Raising a lower bound with T1 and T2 operators, a few at a time: 8 electrons in 6 orbitals of the anion C=C([CH2-])CN with its C1–C2–C4–N dihedral at 150°

The anion C₄H₈N⁻ (SMILES C=C([CH2-])CN, with its heavy atoms numbered from the left), turned about its C2–C4 bond so that the dihedral C1–C2–C4–N is 150° (from 87°). Bond lengths in Å: C1–C2, C2–C3 1.38; C2–C4 1.52. We keep 8 electrons in 6 localized RHF/6-31G orbitals, and freeze the other 32. Filled in the mean field: 1 = σ(C2–C4), 2 = sp(N), 3 = π(C2–C3), 4 = π(C1–C2). Empty: 5 = π*(C1–C2–C3), 6 = σ*(C2–C4).

Let a_p and b_p remove an up and a down electron from orbital p, and E_pq = a_p†a_q + b_p†b_q. Then H = Σ h_pq E_pq + ½ Σ (pq|rs) (E_pq E_rs − δ_qr E_ps) is defined by these rounded integrals, with h_pq = h_qp and (pq|rs) = (qp|rs) = (rs|pq). Any others are set to zero. That can drop small repulsion integrals. With that and the rounding, this H is only a model of the active space. Energies are in millihartree.
h11 = −2935, h22 = −2150, h33 = −1995, h44 = −1946, h55 = −1938, h66 = −1990, h12 = 38, h13 = −6, h14 = −7, h15 = 1, h16 = −130, h23 = 14, h24 = 9, h25 = −4, h26 = −41, h34 = −210, h35 = 201, h36 = −6, h45 = 240, h56 = 8
(11|11) = 697, (11|22) = 247, (11|33) = 304, (11|44) = 307, (11|55) = 410, (11|66) = 636, (22|22) = 723, (22|33) = 172, (22|44) = 145, (22|55) = 174, (22|66) = 253, (33|33) = 459, (33|44) = 254, (33|55) = 378, (33|66) = 310, (44|44) = 458, (44|55) = 384, (44|66) = 313, (55|55) = 473, (55|66) = 423, (66|66) = 632
(15|15) = 22, (16|16) = 154, (34|34) = 16, (35|35) = 86, (45|45) = 90, (56|56) = 24
(11|26) = 27, (11|34) = 45, (11|35) = −77, (11|45) = −80, (22|16) = −36, (22|25) = −10, (22|26) = −45, (22|34) = 9, (22|45) = −21, (33|16) = 53, (33|26) = 10, (33|35) = 58, (33|45) = −65, (44|16) = 54, (44|26) = 13, (44|35) = −66, (44|45) = 55, (55|12) = 9, (55|16) = 97, (55|26) = 19, (55|34) = 32, (55|35) = −52, (55|45) = −52, (66|16) = 15, (66|26) = 26, (66|34) = 47, (66|35) = −80, (66|45) = −83
(12|16) = 12, (13|15) = −11, (13|56) = −11, (14|15) = −12, (14|56) = −12, (15|36) = −10, (15|46) = −10, (15|56) = 22, (16|34) = 16, (16|35) = −29, (16|45) = −30, (34|35) = −26, (34|45) = −28, (36|56) = −11, (46|56) = −11

E₀ is the lowest energy of this finite-basis H for 8 electrons with total spin 0. ⟨H⟩ is linear in the moments γ_pq = ⟨E_pq⟩ and Γ(pq|rs) = ⟨E_pq E_rs⟩ − δ_qr γ_ps, the spin-free one- and two-electron reduced density matrices (RDMs). As H is real, we can take the state to be real, with γ_pq = γ_qp and Γ(pq|rs) = Γ(rs|pq) = Γ(qp|sr). Minimizing ⟨H⟩ over all values of the moments that meet a chosen set of necessary conditions is a semidefinite program, and gives a lower bound (the variational 2-RDM method, or bootstrap).

Our operators are the excitations E_pq, the triplet excitations M_pq = √6 b_p†a_q, the singlet pairs S_pq = b_q a_p + b_p a_q, the triplet pairs T_pq = √6 a_q a_p, the hole pairs S† and T†, and c_p = √2 a_p and c†. The square roots only clear fractions. Averaging a state over all directions of its spin leaves γ and Γ unchanged, so we always do so, for trial states too. Then γ and Γ determine the averages of our operators' products, through ⟨a_p†a_q⟩ = γ_pq/2, ⟨a_p†b_r†b_s a_q⟩ = [2Γ(pq|rs) + Γ(ps|rq)]/6 and ⟨a_p†a_r†a_s a_q⟩ = [Γ(pq|rs) − Γ(ps|rq)]/6, and the same with a and b exchanged.

The N-representability conditions that we impose are:
- Sum rules, two for the number of electrons and one for the total spin: Σ γ_pp = 8, Σ_r Γ(pq|rr) = 7γ_pq and Σ_r Γ(pr|rq) = −2γ_pq.
- The square O†O has ⟨O†O⟩ ≥ 0 for every real combination O of the operators in a chosen basis, so that their moment matrix ⟨A†B⟩ is positive semidefinite. It has a block for each type of operator, and the constant 1 counts as type E. Complete blocks give the P (S, T), Q (S†, T†) and G (E, M) conditions.

For a cubic operator O, the three-body terms cancel in the anticommutator {O†, O} = O†O + OO†, which we take as its square. So ⟨{O†, O}⟩ ≥ 0 is one more condition on the same moments (Erdahl). Cubic operators in the basis get blocks of their own, with entries ⟨{A†, B}⟩. The blocks Ec and Ma hold the products E_pq c_r (spin 1/2) and M_pq a_r (spin 3/2), and if complete they give the T2 condition. Sc and Ta hold S_pq c_r (spin 1/2) and T_pq a_r (spin 3/2), and give T1. Not all are independent, as S_pq c_r + S_qr c_p + S_rp c_q = 0. As in the T2′ condition, block Ec can also take linear operators L′ and L″, through ⟨(O + L′)†(O + L′) + (O + L″)(O + L″)†⟩ ≥ 0.

This H is small enough to diagonalize, so we do that first. To make a trial state, we take the main kets of the exact lowest state, and optimize and round their amplitudes. This trial state, which we don't normalize, gives an upper bound. In its kets, pq creates the singlet pair a_p†b_q† + a_q†b_p†, and pp creates a_p†b_p†.
ψ = 1000|11 22 33 44⟩ − 102|11 22 33 55⟩ − 102|11 22 44 55⟩ − 79|22 33 44 66⟩ − 43|11 22 35 44⟩ + 19|11 25 33 44⟩ − 17|11 22 33 45⟩ − 17|11 22 34 55⟩ − 12|16 22 33 44⟩ − 11|13 22 44 56⟩ − 11|22 33 44 55⟩ + 10|11 22 36 44⟩ − 10|14 22 33 56⟩ + 8|16 22 33 45⟩ + 8|16 22 35 44⟩ + 8|22 33 55 66⟩ + 8|22 44 55 66⟩ + 5|16 22 33 55⟩ + 5|16 22 44 55⟩ − 4|11 26 33 44⟩ + 4|16 22 34 55⟩ + 3|22 35 44 66⟩ + 2|12 33 44 66⟩ + |11 22 34 66⟩ − |11 22 36 55⟩ + |11 22 44 56⟩ + |11 26 33 55⟩ + |11 26 44 55⟩ − |16 25 33 44⟩ − |25 33 44 66⟩
Its energy is U ≈ −10066.739, and its correlation energy, counted from its first ket, is 36. The orbitals hold 1.98, 2.00, 1.97, 1.98, 0.05 and 0.02 electrons. By the gap we mean U minus the lower bound, and by a gain or loss a rise or fall of the lower bound. We also use E₀ to judge our progress and decide when to stop.

We start with every linear and quadratic operator in the basis. The bound is then −10068.122.

At each step we look for single operators or small groups that would rule out the current minimizer, and shortlist them, mainly by cheap estimates that use ψ. We try each candidate by solving again, and keep the one that raises the bound most per operator. Those that we show or work through are picked afterwards: the winner, and a sample that favours large gains and violations. Choices are made before rounding, and ties or very near ties are broken arbitrarily. Gains, losses and computed bounds follow from the rounded gaps, so a very small gain or loss shows as zero. Moments, matrix entries, weights and other diagnostics are each rounded from unrounded values, so they can disagree in the last digits, or show as zero when small. Numbers are computed in floating point unless they are called proved. Proved bounds are rounded outwards, and the windows between them come from the printed numbers, as do percentages. By the minimizer we mean the optimal moments, taken near their analytic centre if they aren't unique.

The dual solution is a certificate: it writes ⟨H⟩ as the bound plus nonnegative terms, such as weighted squares. A term's slack is its value in ψ, so the slacks add up to the gap and show where the bound, or ψ, falls short. In a tight certificate, an operator's square can therefore have a large weight only if the operator nearly annihilates ψ. A certificate's split into squares isn't unique, so squares that we quote in different places can come from different splits. If a square averages to −v at the minimizer, forcing it up to zero should raise the bound by about kv²/2, where k is its stiffness. A new operator often gains more than that, since it allows other squares too. One extra solve gives the stiffness of every square: 1/k = gᵀ(∇²Φ)⁻¹g, where g is the gradient of that average with respect to the independent moments, and Φ = −μ Σ log det is the interior-point solver's barrier, summed over the blocks and scalar inequalities, at the central path's point with μ = gap/200.

Step 1. The gap is 1.383. We try 12 candidates, and show 7.
Slack in each block or other part of the certificate, leaving out any that rounds to zero: E 0.69, M 0.16, S 0.09, S† 0.12, T† 0.32.
(a) The minimizer has Γ(55|66) = 0.006 (0.003 in ψ) and Γ(15|51) = −0.0491 (−0.0483 in ψ; coefficient 22 in ⟨H⟩, counting every term with this moment). For A = E51c6,
⟨{A†, A}⟩ = 2γ55 + Γ(11|66) + 2Γ(15|51) − Γ(55|66) = −0.0011
So O = A has ⟨{O†, O}⟩ = −0.0011, against 0.0014 in ψ.
Adding E51c6 would give the enlarged matrix the lowest eigenvalue −0.0011, whose eigenvector's square has stiffness 52000, which suggests a gain of 0.031. It gains 0.038.
(b) The minimizer has Γ(13|56) = 0.0101 (0.0085 in ψ; coefficient −22 in ⟨H⟩). For A = M11a6, B = M31a5 and C = M41a5,
⟨{A†, A}⟩ = 3γ11 − 3Γ(11|11) − Γ(11|66) − 2Γ(16|61) = −0.0002
⟨{A†, B}⟩ = −2Γ(13|56) − Γ(16|53) = −0.013, ⟨{B†, B}⟩ = 3γ33 − 2Γ(11|33) + Γ(11|55) − Γ(13|31) − Γ(15|51) − 2Γ(33|55) − Γ(35|53) = 0.10
⟨{A†, C}⟩ = −2Γ(14|56) − Γ(16|54) = −0.012, ⟨{B†, C}⟩ = 3γ34 − 2Γ(11|34) − Γ(13|41) − 2Γ(34|55) − Γ(35|54) = −0.02, ⟨{C†, C}⟩ = 3γ44 − 2Γ(11|44) + Γ(11|55) − Γ(14|41) − Γ(15|51) − 2Γ(44|55) − Γ(45|54) = 0.10
So O = A + 0.2B + 0.1C has ⟨{O†, O}⟩ = −0.0036, against 0.00065 in ψ.
Adding M11a6, M31a5 and M41a5 would give eigenvalue −0.0041 and stiffness 67000, so we expect 0.56. They gain 0.419, and separately they gain 0.002, 0.000 and 0.000.
Gains from other candidates: M11a6 and M31a5 → 0.092; M11a6, M31a5 and M44a6 → 0.125; M53a6, M54a6 and M61a6 → 0.097; S15c6 → 0.063; S66c1 → 0.002.
We keep M11a6, M31a5 and M41a5. Since M41a5 puts an electron into the nearly full π(C1–C2), and its adjoint puts an electron into the nearly full σ(C2–C4), both nearly annihilate ψ, and its square averages to only 0.10 there. The new certificate has M41a5 in the square of M11a6 + 0.15 M31a5 + 0.14 M41a5, with weight 146, and its cross terms with M41a5 supply −42 of the coefficient −60 of Γ(16|54) in ⟨H⟩.

Step 2. The gap is 0.964. We try 31 candidates, and show 9.
Slack by part: E 0.37, M 0.10, S 0.15, S† 0.18, T† 0.14, Ma 0.02.
Terms with most slack, taking at most one from each block: the square of E16 + 0.57 E55 − 0.54 E11 − 0.98 + … with weight 103 has 0.14; the square of T35† + 0.95 T45† − 0.11 T26† − 0.06 T12† + … with weight 54 has 0.13.
(a) The minimizer has Γ(66|66) = 0.0153 (0.0124 in ψ). For A = M61a6, B = M53a6 and C = M54a6,
⟨{A†, A}⟩ = 3γ66 − Γ(11|66) − 2Γ(16|61) − 3Γ(66|66) = −0.0004
⟨{A†, B}⟩ = −2Γ(13|56) − Γ(16|53) = −0.011, ⟨{B†, B}⟩ = 3γ55 − 2Γ(33|55) + Γ(33|66) − Γ(35|53) − Γ(36|63) − 2Γ(55|66) − Γ(56|65) = 0.10
⟨{A†, C}⟩ = −2Γ(14|56) − Γ(16|54) = −0.010, ⟨{B†, C}⟩ = −2Γ(34|55) + Γ(34|66) − Γ(35|54) − Γ(36|64) = −0.02, ⟨{C†, C}⟩ = 3γ55 − 2Γ(44|55) + Γ(44|66) − Γ(45|54) − Γ(46|64) − 2Γ(55|66) − Γ(56|65) = 0.10
So O = A + 0.1B + 0.1C has ⟨{O†, O}⟩ = −0.0030, against 0.00085 in ψ.
Adding M53a6, M54a6 and M61a6 would give eigenvalue −0.0033 and stiffness 31000, so we expect 0.17. They gain 0.098, and separately they gain 0.001, 0.001 and 0.011.
(b) The minimizer has γ66 = 0.0164 (0.0150 in ψ) and Γ(11|66) = 0.0025 (0.0029 in ψ). For A = S11c6,
⟨{A†, A}⟩ = 8 − 8γ11 − 4γ66 + 4Γ(11|11) + 4Γ(11|66) = −0.0018
So O = A has ⟨{O†, O}⟩ = −0.0018, against 0.0019 in ψ.
Adding S11c6 would give eigenvalue −0.0018 and stiffness 39000, so we expect 0.063. It gains 0.045.
(c) The minimizer has Γ(55|66) = 0.008 (0.003 in ψ). For A = E51c6,
⟨{A†, A}⟩ = 2γ55 + Γ(11|66) + 2Γ(15|51) − Γ(55|66) = −0.0007
So O = A has ⟨{O†, O}⟩ = −0.00070, against 0.0014 in ψ.
Adding E51c6 would give eigenvalue −0.00072 and stiffness 32000, so we expect 0.008. It gains 0.006.
Gains from other candidates: M13a5 → 0.013; M14a5 → 0.007; M31a6 → 0.001; S11c6, S34c6 and S35c6 → 0.178; S11c6 and S35c6 → 0.174; S11c6, S56c3 and S56c4 → 0.133.
We keep S11c6 and S35c6. Since S35c6 takes an electron from the nearly empty σ*(C2–C4), and its adjoint puts an electron into the nearly full π(C2–C3), both nearly annihilate ψ, and its square averages to only 0.019 there. The new certificate has S35c6 in the square of S11c6 + 0.28 S35c6, with weight 59.

Step 3. The gap is 0.790. We try 30 candidates, and show 7.
The minimizer has γ66 = 0.0170 (0.0150 in ψ) and Γ(11|15) = 0.006 (0.000 in ψ; coefficient 0 in ⟨H⟩). For A = S11c6, B = S35c6 and C = S56c1,
⟨{A†, A}⟩ = 8 − 8γ11 − 4γ66 + 4Γ(11|11) + 4Γ(11|66) = 0.0016
⟨{A†, B}⟩ = 4Γ(13|15) = −0.0057, ⟨{B†, B}⟩ = 4 − 2γ33 − 2γ55 − 2γ66 + 2Γ(33|55) + Γ(33|66) + 2Γ(35|53) + Γ(55|66) = 0.021
⟨{A†, C}⟩ = 2γ15 − 2Γ(11|15) − 2Γ(15|66) − 2Γ(16|65) = −0.0024, ⟨{B†, C}⟩ = γ13 − Γ(13|55) − Γ(15|53) + Γ(16|63) = 0.0002, ⟨{C†, C}⟩ = 4 − 2γ11 − 2γ55 − 2γ66 + Γ(11|55) + Γ(11|66) + 2Γ(55|66) + 2Γ(56|65) = 0.006
So O = A + 0.3B + 0.3C has ⟨{O†, O}⟩ = −0.00079, against 0.0012 in ψ.
Adding S56c1 would give eigenvalue −0.00072 and stiffness 43000, so we expect 0.011. It gains 0.024.
Other candidates:
add | lowest eigenvector of the enlarged matrix | eigenvalue −v | eigenvector's square in ψ | k | kv²/2 | gain
M31a6, M41a6, M65a6 | 0.7 M31a6 + 0.6 M41a6 + 0.4 M65a6 − 0.1 M11a6 + … | −0.0026 | 0.00060 | 23000 | 0.078 | 0.052
S11c3 | S11c6 + 0.2 S35c6 − 0.016 S11c3 | −0.0020 | 0.00073 | 42000 | 0.084 | 0.106
S36c1 | 0.9 S11c6 − 0.3 S36c1 + 0.3 S35c6 | −0.00059 | 0.00088 | 32000 | 0.006 | 0.011
S46c5 | 0.9 S11c6 − 0.3 S46c5 + 0.2 S35c6 | −0.00024 | 0.0012 | 250000 | 0.007 | 0.010
S55c6 | S11c6 + 0.017 S55c6 | −0.00072 | 0.0012 | 59000 | 0.015 | 0.025
S66c3 | S11c6 + 0.3 S35c6 + 0.07 S66c3 | −0.00064 | 0.0011 | 170000 | 0.035 | 0.034
We keep S11c3, which takes three electrons from σ(C2–C4) and π(C2–C3). To see why S11c6 and S11c3 go together, note that S11c6|11 22 36 44⟩ = S11c3|11 22 33 44⟩. These kets have amplitudes 10 and 1000 in ψ, so they cancel in S11c6 − 0.01 S11c3. Its square averages to 0.0011 in ψ, against 0.0019 for S11c6 alone. The new certificate has S11c3 in the square of S11c6 + 0.25 S35c6 − 0.01 S11c3, with weight 86.

Step 4. The gap is 0.684. We try 33 candidates, and show 12.
(a) The minimizer has γ66 = 0.0171 (0.0150 in ψ) and Γ(46|56) = 0.0035 (0.0001 in ψ; coefficient −22 in ⟨H⟩). For A = S66c1 and B = S45c1,
⟨{A†, A}⟩ = 8 − 4γ11 − 8γ66 + 4Γ(11|66) + 4Γ(66|66) = −0.0002
⟨{A†, B}⟩ = 4Γ(46|56) = 0.014, ⟨{B†, B}⟩ = 4 − 2γ11 − 2γ44 − 2γ55 + Γ(11|44) + Γ(11|55) + 2Γ(44|55) + 2Γ(45|54) = 0.05
So O = A − 0.2B has ⟨{O†, O}⟩ = −0.0038, against 0.0031 in ψ.
Adding S45c1 and S66c1 would give eigenvalue −0.0039 and stiffness 5700, so we expect 0.043. They gain 0.056, and separately they gain 0.010 and 0.009.
(b) The minimizer has Γ(14|36) = 0.0024 (0.0012 in ψ; coefficient 0 in ⟨H⟩) and Γ(11|66) = 0.0046 (0.0029 in ψ). For A = M11a6, B = M41a3 and C = M31a4,
⟨{A†, A}⟩ = 3γ11 − 3Γ(11|11) − Γ(11|66) − 2Γ(16|61) = 0.0033
⟨{A†, B}⟩ = −2Γ(14|36) − Γ(16|34) = −0.0035, ⟨{B†, B}⟩ = 3γ44 + Γ(11|33) − 2Γ(11|44) − Γ(13|31) − Γ(14|41) − 2Γ(33|44) − Γ(34|43) = 0.0622
⟨{A†, C}⟩ = −2Γ(13|46) − Γ(16|43) = −0.0038, ⟨{B†, C}⟩ = −3Γ(34|34) = −0.0623, ⟨{C†, C}⟩ = 3γ33 − 2Γ(11|33) + Γ(11|44) − Γ(13|31) − Γ(14|41) − 2Γ(33|44) − Γ(34|43) = 0.0741
So O = A + 0.6B + 0.5C has ⟨{O†, O}⟩ = −0.0012, against 0.0031 in ψ.
Adding M31a4 and M41a3 would give eigenvalue −0.0013 and stiffness 53000, so we expect 0.045. They gain 0.057, and separately they gain 0.000 and 0.004.
(c) The minimizer has γ66 = 0.0171 (0.0150 in ψ). For A = S11c6, B = S55c6 and C = S11c3,
⟨{A†, A}⟩ = 8 − 8γ11 − 4γ66 + 4Γ(11|11) + 4Γ(11|66) = 0.00212
⟨{A†, B}⟩ = 4Γ(15|15) = −0.124, ⟨{B†, B}⟩ = 8 − 8γ55 − 4γ66 + 4Γ(55|55) + 4Γ(55|66) = 7.74
⟨{A†, C}⟩ = −4γ36 + 4Γ(11|36) = 0.081, ⟨{B†, C}⟩ = 0, ⟨{C†, C}⟩ = 8 − 8γ11 − 4γ33 + 4Γ(11|11) + 4Γ(11|33) = 7.83
So O = A + 0.02B − 0.01C has ⟨{O†, O}⟩ = −0.00058, against 0.00080 in ψ.
Adding S55c6 would give eigenvalue −0.00070 and stiffness 61000, so we expect 0.015. It gains 0.031.
Gains from other candidates: M13a5 and M14a5 → 0.048; M41a3 → 0.004; S11c5 → 0.004; S12c6 → 0.006; S16c2 → 0.009; S33c1 → 0.010; S35c1 → 0.017; S45c6 → 0.016; S46c5 → 0.008.
We keep S55c6, which takes three electrons from π*(C1–C2–C3) and σ*(C2–C4). Note that (S11c6)†|22 33 44 55⟩ = (S55c6)†|11 22 33 44⟩. These kets have amplitudes −11 and 1000 in ψ, so they cancel in the adjoint of S11c6 + 0.011 S55c6. Its square averages to 0.00094 in ψ, against 0.0019 for S11c6 alone. The new certificate has S55c6 in the square of S11c6 + 0.1 S35c6 + 0.009 S55c6 + …, with weight 93, and its cross terms with S55c6 supply 6.7 of the coefficient 22 of Γ(15|15) in ⟨H⟩.

Step 5. The gap is 0.653. We try 32 candidates, and show 10.
Slack by part: E 0.24, M 0.06, S 0.09, S† 0.09, T† 0.12, Ma 0.03, Sc 0.02.
Terms with most slack: the square of T35† + 0.96 T45† + 0.23 T16† − 0.14 T25† + … with weight 30 has 0.10; the square of E16 + 0.3 E55 + 0.26 E33 − 0.96 + … with weight 426 has 0.09; the square of S66 + 0.59 S16 + 0.42 S55 − 0.23 S45 + … with weight 19 has 0.07.
The minimizer has γ66 = 0.0171 (0.0150 in ψ). For A = S11c6, B = S12c6, C = S55c6 and D = S11c3,
⟨{A†, A}⟩ = 8 − 8γ11 − 4γ66 + 4Γ(11|11) + 4Γ(11|66) = 0.002221
⟨{A†, B}⟩ = −4γ12 + 4Γ(11|12) + 2Γ(12|66) = −0.00068, ⟨{B†, B}⟩ = 4 − 2γ11 − 2γ22 − 2γ66 + 2Γ(11|22) + Γ(11|66) + 2Γ(12|21) + Γ(22|66) = 0.0047
⟨{A†, C}⟩ = 4Γ(15|15) = −0.1025, ⟨{B†, C}⟩ = 4Γ(15|25) = −0.003, ⟨{C†, C}⟩ = 8 − 8γ55 − 4γ66 + 4Γ(55|55) + 4Γ(55|66) = 7.74
⟨{A†, D}⟩ = −4γ36 + 4Γ(11|36) = 0.0798, ⟨{B†, D}⟩ = 2Γ(12|36) = 0.000, ⟨{C†, D}⟩ = 0, ⟨{D†, D}⟩ = 8 − 8γ11 − 4γ33 + 4Γ(11|11) + 4Γ(11|33) = 7.83
So O = A + 0.15B + 0.013C − 0.01D has ⟨{O†, O}⟩ = −0.000059, against 0.00020 in ψ.
Adding S12c6 would give eigenvalue −0.00010 and stiffness 490000, so we expect 0.002. It gains 0.007.
Other candidates:
add | eigenvector | −v | in ψ | k | kv²/2 | gain
M13a5 | 0.9 M11a6 + 0.3 M13a5 + 0.2 M31a5 + 0.1 M41a5 | −0.00027 | 0.00036 | 110000 | 0.004 | 0.012
M13a5, M14a5, M51a5, M55a6 | 0.6 M13a5 + 0.6 M14a5 + 0.4 M11a6 − 0.3 M51a5 + … | −0.0042 | 0.0019 | 13000 | 0.11 | 0.119
M51a5 | M11a6 − 0.2 M51a5 + 0.1 M41a5 + 0.1 M31a5 | −0.00030 | 0.00058 | 190000 | 0.009 | 0.021
S15c6 | 0.9 S11c6 + 0.3 S15c6 + 0.1 S35c6 + … | −0.00012 | 0.00028 | 46000 | <0.001 | 0.001
S35c1, S45c1, S66c1 | S66c1 − 0.2 S11c6 − 0.2 S45c1 + 0.1 S35c6 + … | −0.0039 | 0.0036 | 9600 | 0.073 | 0.063
S45c1, S66c1 | 0.9 S66c1 + 0.2 S35c6 − 0.2 S45c1 − 0.2 S11c6 + … | −0.0035 | 0.0029 | 6400 | 0.039 | 0.044
S45c6 | S11c6 + 0.2 S45c6 + 0.09 S35c6 + … | −0.00012 | 0.00037 | 420000 | 0.003 | 0.006
S66c1 | 0.9 S66c1 + 0.4 S35c6 − 0.2 S11c6 + … | −0.0015 | 0.00064 | 12000 | 0.014 | 0.012
S66c2 | S11c6 + 0.08 S35c6 − 0.06 S66c2 + … | −0.00024 | 0.00013 | 310000 | 0.009 | 0.014
We keep M13a5, M14a5, M51a5 and M55a6.

Step 6. The gap is 0.534. We try 31 candidates, and show 4.
The off-diagonal moments that lower the minimizer's energy most, relative to ψ, are γ45 = −0.0325 (−0.0315 in ψ; coefficient 480 in ⟨H⟩), Γ(11|26) = −0.025 (−0.016 in ψ; coefficient 54 in ⟨H⟩), γ35 = −0.0770 (−0.0761 in ψ; coefficient 402 in ⟨H⟩) and Γ(16|45) = 0.056 (0.051 in ψ; coefficient −60 in ⟨H⟩).
Gains from some candidates: M34a6, M43a6 and M61a6 → 0.033; M35a6 → 0.016; S11c2 → 0.018; S66c2 → 0.016.
A larger group can help where its members can't. So when progress is slow, we may also add many of a block's operators at once, and repeatedly drop those that the certificate needs least. Of the groups along the way that are small enough for one step (never over 14) and keep over 15% of the gain that the pruning starts with, we take the one that gains most per operator. Blocks that are hardly violated or lack fewer than four operators are left out. A dash means that the operators added gain too little to be worth pruning, or that pruning left no such group. In blocks Ec, Ma and Sc the pruning starts from only 64 of the missing operators.
block | lowest eigenvalue if complete | missing operators | gain from all | group left by pruning | its gain | per operator
Ec | −0.0086 | 228 | 0.492 | E11c4, E14c1, E34c3, E34c5, E43c5, E44c5, E51c6, E53c3, E53c4, E54c3, E54c4, E55c5 | 0.032 | 0.0027
Ma | −0.0076 | 83 | 0.415 | M25a6, M34a6, M35a6, M43a6, M45a6 | 0.151 | 0.030
Sc | −0.010 | 86 | 0.344 | S11c2, S33c4, S36c1, S44c3, S55c3, S55c4 | 0.087 | 0.015
We keep M25a6, M34a6, M35a6, M43a6 and M45a6.

Step 7. The gap is 0.383. We try 31 candidates, and show 10.
Slack by part: E 0.149, M 0.033, S 0.064, S† 0.045, T† 0.039, Ma 0.034, Sc 0.019.
Terms with most slack: the square of E16 + 0.18 E55 + 0.12 E44 − 0.43 + … with weight 487 has 0.07; the square of S55 + 0.69 S16 + 0.55 S66 + 0.1 S33 + … with weight 14 has 0.05; the square of T35† + 0.91 T45† − 0.73 T16† + 0.29 T26† + … with weight 21 has 0.032.
(a) The minimizer has Γ(55|66) = 0.0046 (0.0029 in ψ) and Γ(11|55) = 0.0959 (0.0946 in ψ). For A = M51a6, B = M51a5 and C = M55a6,
⟨{A†, A}⟩ = 3γ55 − 2Γ(11|55) + Γ(11|66) − Γ(15|51) − Γ(16|61) − 2Γ(55|66) − Γ(56|65) = 0.00057
⟨{A†, B}⟩ = Γ(11|56) − Γ(15|61) − 3Γ(55|56) = −0.00366, ⟨{B†, B}⟩ = 3γ55 − Γ(11|55) − 2Γ(15|51) − 3Γ(55|55) = 0.0236
⟨{A†, C}⟩ = −3Γ(15|55) + Γ(15|66) − Γ(16|65) = −0.0014, ⟨{B†, C}⟩ = 2Γ(15|56) + Γ(16|55) = −0.0046, ⟨{C†, C}⟩ = 3γ55 − 3Γ(55|55) − Γ(55|66) − 2Γ(56|65) = 0.016
So O = A + 0.2B + 0.1C has ⟨{O†, O}⟩ = −0.00025, against 0.0010 in ψ.
Adding M51a6 would give eigenvalue −0.0017 and stiffness 3000, so we expect 0.004. It gains 0.007.
(b) The minimizer has Γ(11|55) = 0.0959 (0.0946 in ψ) and Γ(11|34) = 0.0103 (0.0097 in ψ; coefficient 90 in ⟨H⟩). For A = M13a5, B = M14a5, C = M51a5 and D = M63a5,
⟨{A†, A}⟩ = 3γ11 − 2Γ(11|33) − 2Γ(11|55) − Γ(13|31) − Γ(15|51) + Γ(33|55) − Γ(35|53) = 0.00368
⟨{A†, B}⟩ = −2Γ(11|34) − Γ(13|41) + Γ(34|55) − Γ(35|54) = −0.00303, ⟨{B†, B}⟩ = 3γ11 − 2Γ(11|44) − 2Γ(11|55) − Γ(14|41) − Γ(15|51) + Γ(44|55) − Γ(45|54) = 0.00360
⟨{A†, C}⟩ = −3Γ(13|15) = 0.00309, ⟨{B†, C}⟩ = −3Γ(14|15) = 0.00133, ⟨{C†, C}⟩ = 3γ55 − Γ(11|55) − 2Γ(15|51) − 3Γ(55|55) = 0.0236
⟨{A†, D}⟩ = 3γ16 − Γ(13|36) − Γ(15|56) − 2Γ(16|33) − 2Γ(16|55) = 0.0065, ⟨{B†, D}⟩ = −Γ(14|36) − 2Γ(16|34) = 0.0008, ⟨{C†, D}⟩ = −2Γ(13|65) − Γ(15|63) = −0.0008, ⟨{D†, D}⟩ = 3γ66 + Γ(33|55) − 2Γ(33|66) − Γ(35|53) − Γ(36|63) − 2Γ(55|66) − Γ(56|65) = 0.066
So O = A + 0.9B − 0.2C − 0.1D has ⟨{O†, O}⟩ = −0.00044, against 0.0023 in ψ.
Adding M63a5 would give eigenvalue −0.0011 and stiffness 25000, so we expect 0.015. It gains 0.024.
Gains from other candidates: M33a6, M43a5 and M63a5 → 0.035; M43a5 → 0.006; M61a6 → 0.006; M64a5 → 0.024; S11c2 → 0.016; S16c2 → 0.010; S33c4, S44c3 and S55c3 → 0.006; S44c6 → 0.005.
We keep M63a5, which takes two electrons from π(C2–C3) and π*(C1–C2–C3) and puts one into σ*(C2–C4).

Step 8. The gap is 0.359. We try 31 candidates, and show 7.
(a) The minimizer has Γ(55|66) = 0.0044 (0.0029 in ψ) and Γ(15|65) = −0.0007 (0.0002 in ψ; coefficient 44 in ⟨H⟩). For A = M51a6, B = M65a6 and C = M15a6,
⟨{A†, A}⟩ = 3γ55 − 2Γ(11|55) + Γ(11|66) − Γ(15|51) − Γ(16|61) − 2Γ(55|66) − Γ(56|65) = 0.0004
⟨{A†, B}⟩ = −3Γ(15|65) = 0.0021, ⟨{B†, B}⟩ = 3γ66 − Γ(55|66) − 2Γ(56|65) − 3Γ(66|66) = 0.004
⟨{A†, C}⟩ = −3Γ(15|15) = 0.070, ⟨{B†, C}⟩ = 3γ16 − Γ(15|56) − 2Γ(16|55) − 3Γ(16|66) = −0.07, ⟨{C†, C}⟩ = 3γ11 − 2Γ(11|55) − 2Γ(11|66) − Γ(15|51) − Γ(16|61) + Γ(55|66) − Γ(56|65) = 5.81
So O = A − 0.6B − 0.02C has ⟨{O†, O}⟩ = −0.0028, against 0.0015 in ψ.
Adding M15a6, M51a6 and M65a6 would give eigenvalue −0.0034 and stiffness 12000, so we expect 0.069. They gain 0.056, and separately they gain 0.004, 0.013 and 0.001.
(b) The minimizer has Γ(11|55) = 0.0962 (0.0946 in ψ) and Γ(55|66) = 0.0044 (0.0029 in ψ). For A = M51a6, B = M11a5 and C = M15a6,
⟨{A†, A}⟩ = 3γ55 − 2Γ(11|55) + Γ(11|66) − Γ(15|51) − Γ(16|61) − 2Γ(55|66) − Γ(56|65) = 0.0004
⟨{A†, B}⟩ = −3Γ(15|65) = 0.0021, ⟨{B†, B}⟩ = 3γ11 − 3Γ(11|11) − Γ(11|55) − 2Γ(15|51) = 0.010
⟨{A†, C}⟩ = −3Γ(15|15) = 0.070, ⟨{B†, C}⟩ = 3Γ(11|16) + Γ(15|56) − Γ(16|55) = −0.08, ⟨{C†, C}⟩ = 3γ11 − 2Γ(11|55) − 2Γ(11|66) − Γ(15|51) − Γ(16|61) + Γ(55|66) − Γ(56|65) = 5.81
So O = A − 0.3B − 0.02C has ⟨{O†, O}⟩ = −0.0014, against 0.0015 in ψ.
Adding M11a5, M15a6 and M51a6 would give eigenvalue −0.0026 and stiffness 6000, so we expect 0.020. They gain 0.044, and separately they gain 0.001, 0.004 and 0.013.
Gains from other candidates: M44a6 → 0.001; M51a6 → 0.013; M64a5 → 0.010; S11c2 → 0.016; S26c1 → 0.004.
We keep M15a6, M51a6 and M65a6. Note that (M51a6)†|22 33 44 55⟩ = −(M15a6)†|11 22 33 44⟩. These kets have amplitudes −11 and 1000 in ψ, so they cancel in the adjoint of M51a6 − 0.011 M15a6. Its square averages to 0.00071 in ψ, against 0.0014 for M51a6 alone.

Step 9. The gap is 0.303. We try 30 candidates, and show 7.
add | eigenvector | −v | in ψ | k | kv²/2 | gain
M11a5 | 0.8 M65a6 − 0.5 M51a6 − 0.3 M11a5 + 0.2 M55a6 + … | −0.00031 | 0.00023 | 96000 | 0.005 | 0.005
M31a6 | 0.5 M51a6 + 0.5 M34a6 + 0.5 M31a6 + 0.5 M43a6 + … | −0.00061 | 0.00041 | 17000 | 0.003 | 0.008
M43a5 | 0.6 M34a6 + 0.6 M43a6 − 0.3 M55a6 − 0.05 M43a5 + … | −0.00019 | 0.00043 | 170000 | 0.003 | 0.007
M61a6 | 0.5 M61a6 + 0.5 M11a6 − 0.5 M55a6 + 0.4 M51a6 + … | −0.00051 | 0.00037 | 45000 | 0.006 | 0.018
S11c2 | S11c6 + 0.006 S11c2 + … | −0.00032 | 0.000089 | 210000 | 0.011 | 0.018
S12c6 | S11c6 + 0.2 S12c6 + … | −0.00013 | 0.00020 | 380000 | 0.003 | 0.007
S16c2 | S11c6 − 0.1 S16c2 + … | −0.00016 | 0.00019 | 510000 | 0.007 | 0.010
We keep M61a6, which takes two electrons from σ(C2–C4) and σ*(C2–C4) and puts one into σ*(C2–C4).

Step 10. The gap is 0.285. We try 31 candidates, and show 8.
Slack by part: E 0.108, M 0.026, S 0.019, S† 0.040, T† 0.022, Ma 0.054, Sc 0.016.
Terms with most slack: the square of E16 − 0.14 E45 − 0.13 E35 − 0.34 + … with weight 499 has 0.06; the square of S34† − S33† − 0.88 S44† − 0.65 S11† + … with weight 47 has 0.022.
The minimizer has γ66 = 0.0157 (0.0150 in ψ). For A = S11c6, B = S11c3, C = S55c6 and D = S11c2,
⟨{A†, A}⟩ = 8 − 8γ11 − 4γ66 + 4Γ(11|11) + 4Γ(11|66) = 0.00200
⟨{A†, B}⟩ = −4γ36 + 4Γ(11|36) = 0.087, ⟨{B†, B}⟩ = 8 − 8γ11 − 4γ33 + 4Γ(11|11) + 4Γ(11|33) = 7.83
⟨{A†, C}⟩ = 4Γ(15|15) = −0.089, ⟨{B†, C}⟩ = 0, ⟨{C†, C}⟩ = 8 − 8γ55 − 4γ66 + 4Γ(55|55) + 4Γ(55|66) = 7.73
⟨{A†, D}⟩ = −4γ26 + 4Γ(11|26) = −0.050, ⟨{B†, D}⟩ = −4γ23 + 4Γ(11|23) = 0.01, ⟨{C†, D}⟩ = 0, ⟨{D†, D}⟩ = 8 − 8γ11 − 4γ22 + 4Γ(11|11) + 4Γ(11|22) = 7.92
So O = A − 0.01B + 0.01C + 0.006D has ⟨{O†, O}⟩ = −0.00028, against 0.000075 in ψ.
Adding S11c2 would give eigenvalue −0.00031 and stiffness 200000, so we expect 0.010. It gains 0.016.
Gains from other candidates: M13a6, M31a6 and M41a6 → 0.021; M31a6 → 0.005; M34a5 → 0.006; M53a4 → 0.007; M53a6 and M54a6 → 0.017; M64a5 → 0.009; S66c2 → 0.015.
We keep S11c2, which takes three electrons from σ(C2–C4) and sp(N).

Step 11. The gap is 0.269. We try 31 candidates, and show 9.
add | eigenvector | −v | in ψ | k | kv²/2 | gain
M11a5, M31a6, M41a6 | 0.6 M51a6 + 0.5 M31a6 + 0.4 M41a6 + 0.3 M34a6 + … | −0.00084 | 0.00021 | 25000 | 0.009 | 0.030
M31a6 | 0.5 M51a6 + 0.5 M34a6 + 0.5 M31a6 + 0.5 M43a6 + … | −0.00053 | 0.00036 | 18000 | 0.003 | 0.007
M43a5 | 0.6 M34a6 + 0.6 M43a6 − 0.3 M55a6 − 0.06 M43a5 + … | −0.00021 | 0.00039 | 210000 | 0.005 | 0.009
M44a6 | 0.6 M44a6 − 0.5 M51a6 + 0.4 M14a5 + 0.4 M13a5 + … | −0.00025 | 0.00053 | 21000 | 0.001 | 0.001
M51a4 | 0.6 M51a6 + 0.5 M13a5 + 0.5 M14a5 + 0.011 M51a4 + … | −0.00018 | 0.00046 | 170000 | 0.003 | 0.006
M53a4 | 0.6 M34a6 + 0.6 M43a6 − 0.3 M55a6 − 0.006 M53a4 + … | −0.00019 | 0.00037 | 230000 | 0.004 | 0.008
M64a5 | 0.6 M14a5 + 0.5 M13a5 + 0.4 M55a6 − 0.08 M64a5 + … | −0.00035 | 0.00061 | 87000 | 0.005 | 0.009
S14c6, S56c1 | S11c6 − 0.08 S56c1 − 0.07 S14c6 − 0.03 S35c6 + … | −0.000063 | 0.00012 | 370000 | 0.001 | 0.002
S16c3 | S11c6 − 0.1 S16c3 + … | −0.00010 | 0.00010 | 440000 | 0.002 | 0.005
We keep M11a5, M31a6 and M41a6.

In tables, O combines the new operators, and perhaps some already in the basis, so that its square has a negative average at the minimizer.

Step 12, showing only what we keep:
step | gap | add | O | ⟨{O†, O}⟩ | in ψ | gain
12 | 0.239 | M64a5 | (no short one found with round coefficients and a sizeable violation) | – | – | 0.009

Step 13. The gap is 0.230. We try 45 candidates, and show 5.
Gains from some candidates: M31a4, M33a6 and M41a3 → 0.009; M51a2 → 0.006; M53a4 → 0.006; M61a5 → 0.002; S13c6 → 0.004.
We again add many operators at once and prune them. In blocks Ec, Ma and Sc the pruning starts from only 64 of the missing operators.
block | lowest eigenvalue if complete | missing operators | gain from all | group left by pruning | its gain | per operator
Ec | −0.0035 | 228 | 0.188 | – | – | –
Ma | −0.0020 | 69 | 0.111 | M53a6, M54a6, M61a3, M61a4 | 0.033 | 0.0083
Sc | −0.0027 | 85 | 0.075 | S11c5, S33c4, S44c3, S55c3, S55c4, S56c1, S66c3, S66c4, S66c5 | 0.024 | 0.0027
We keep M53a6, M54a6, M61a3 and M61a4.

Steps 14 to 16, showing only what we keep:
step | gap | add | O | ⟨{O†, O}⟩ | in ψ | gain
14 | 0.197 | M51a3 | M51a6 − 0.1 M65a6 + 0.02 M31a5 − 0.014 M51a3 − 0.013 M15a6 | −0.000077 | 0.00018 | 0.008
15 | 0.189 | M51a2 | (no short one found with round coefficients and a sizeable violation) | – | – | 0.008
16 | 0.181 | M31a4, M41a3 | (no short one found with round coefficients and a sizeable violation) | – | – | 0.014

With 34 operators added, the bound is −10066.906 and the gap is 0.167. We stop here to keep the program small.

To judge what completing one block would gain, we can add up kv²/2 over the negative eigenvectors that it would have at the last minimizer:
block | lowest eigenvalue | Σ kv²/2 | gain
Ec | −0.0023 | 0.11 | 0.125
Ma | −0.00055 | 0.017 | 0.048
Sc | −0.00068 | 0.015 | 0.026
Ta | 0 | 0 | 0.000
Completing every cubic block would leave a gap of 0.042.

The sum-of-squares certificate for the conditions that we chose, rounded to rational numbers and verified in exact arithmetic, proves E₀ ≥ −10066.907. These are some of its main squares:
weight | operator | slack
511 | E16 − 0.11 E45 − 0.11 E35 − 0.19 + … | 0.054
109 | S33† + 0.44 S44† + 0.24 S35† + 0.14 S55† + … | 0.010
124 | M51a6 − 0.22 M65a6 + 0.16 M11a5 − 0.15 M13a5 + … | 0.008
80 | M11a6 + 0.44 M61a6 − 0.19 M55a6 + 0.19 M13a5 + … | 0.005
75 | M55a6 − 0.38 M34a6 − 0.38 M43a6 + 0.19 M41a5 + … | 0.011
30 | M61a6 − 0.76 M51a5 + 0.55 M34a6 + 0.54 M43a6 + … | 0.007
Note that S33†|11 22 44 55⟩ = S55†|11 22 33 44⟩. These kets have amplitudes −102 and 1000 in ψ, so they cancel in S33† + 0.1 S55†. Its square averages to 0.00015 in ψ, against 0.041 for S33† alone.

With the trial state, we have proved −10066.907 ≤ E₀ ≤ −10066.739, a window of 0.168, or 0.47% of ψ's correlation energy. Our earlier diagonalization gave E₀ ≈ −10066.773, so the lower bound is off by 0.134 and the upper by 0.034.